Ground state of 6 logarithmic charges on the half-line x > −4 beside 2 fixed charges

6 classical unit charges move on the half-line x > −4, with the pair energy −ln|x − x′|. Each also has the energy U(x) = (1/2)x − 3 ln|x + 4| − (3/2) ln|x|, from a uniform field, a charge 3 fixed at −4 and a charge 3/2 fixed at 0. Find the lowest energy E₀, and how many charges lie on each side of 0.

Bounds, including the cost of any other n, are rounded outwards (lower ones down, upper ones up). Gaps come from the printed bounds.

With the order fixed, and the number n of charges left of 0, every term is convex, so the energy lies above its tangent plane and a stationary point is that sector's minimum. Following Stieltjes, let y = Π(x − x_i). The force on x_i from the other mobile charges is y″/(2y′), and must equal U′ = 1/2 − 3/(x + 4) − (3/2)/x. So (x² + 4x)y″ + (−x² + 5x + 12)y′ vanishes at all 6 zeros of y, and is a multiple of y. The leading power fixes the factor as −6x + λ, with λ still free.

Moving −6xy to the left leaves a tridiagonal eigenvalue problem for λ:
1 ↦ 6x
x ↦ 5x² + 5x + 12
x² ↦ 4x³ + 12x² + 32x
x³ ↦ 3x⁴ + 21x³ + 60x²
x⁴ ↦ 2x⁵ + 32x⁴ + 96x³
x⁵ ↦ x⁶ + 45x⁵ + 140x⁴
x⁶ ↦ 60x⁶ + 192x⁵
The leading minors of λ minus this matrix, by the three-term recursion, are
λ
λ² − 5λ − 72
λ³ − 17λ² − 172λ + 864
λ⁴ − 38λ³ − 55λ² + 5676λ − 864
λ⁵ − 70λ⁴ + 873λ³ + 12332λ² − 132960λ − 221184
λ⁶ − 115λ⁵ + 3743λ⁴ − 16313λ³ − 672500λ² + 4172736λ + 10195200
λ⁷ − 175λ⁶ + 10451λ⁵ − 227453λ⁴ + 138664λ³ + 42154992λ² − 214640640λ − 569244672

The last has 7 real roots. Each gives a y with a different n, as isolating its zeros in interval arithmetic shows, so every sector is covered. Σx and E use the unrounded zeros.
λ | Σx | zeros | n | E, at least
−11.978 | 71.978 | 2.035, 4.713, 8.176, 12.582, 18.281, 26.191 | 0 | −64.1682
−1.937 | 61.937 | −2.172, 3.412, 6.981, 11.44, 17.171, 25.104 | 1 | −65.207467
8.744 | 51.256 | −2.615, −1.361, 5.431, 10.065, 15.877, 23.86 | 2 | −63.4114
21.176 | 38.824 | −2.897, −1.914, −0.88, 8.096, 14.159, 22.26 | 3 | −58.6604
35.686 | 24.314 | −3.101, −2.297, −1.422, −0.607, 11.644, 20.096 | 4 | −50.6194
52.303 | 7.697 | −3.254, −2.582, −1.834, −1.085, −0.443, 16.896 | 5 | −38.8947
71.005 | −11.005 | −3.372, −2.802, −2.157, −1.484, −0.852, −0.339 | 6 | −23.0219
Each sector attains its E, so −65.207467 ≤ E₀ ≤ −65.207466, with n = 1. Any other n costs at least 1.0 more. For n = 1, y ≈ x⁶ − 61.94x⁵ + 1358x⁴ − 12466x³ + 38903x² + 41162x − 255100.

Cluster bounds, for comparison. Averaging over all subsets of m charges, E is 30/(m(m − 1)) times the mean energy of a subset in the weaker field tU, with t = (m − 1)/5. The same equation gives a subset's minimum. The last column is the gap per pair, relative to the unit coupling.
m | t | best positions | minimum | factor | lower bound | gap
2 | 1/5 | 3.657, 20.217 | −4.84415 | 15 | −72.663 | 50%
3 | 2/5 | −2.097, 7.85, 20.635 | −13.77244 | 5 | −68.863 | 24%
4 | 3/5 | −2.136, 5.272, 12.287, 22.74 | −26.90756 | 5/2 | −67.269 | 14%
5 | 4/5 | −2.158, 4.085, 8.838, 15.143, 24.116 | −44.06681 | 3/2 | −66.101 | 6.0%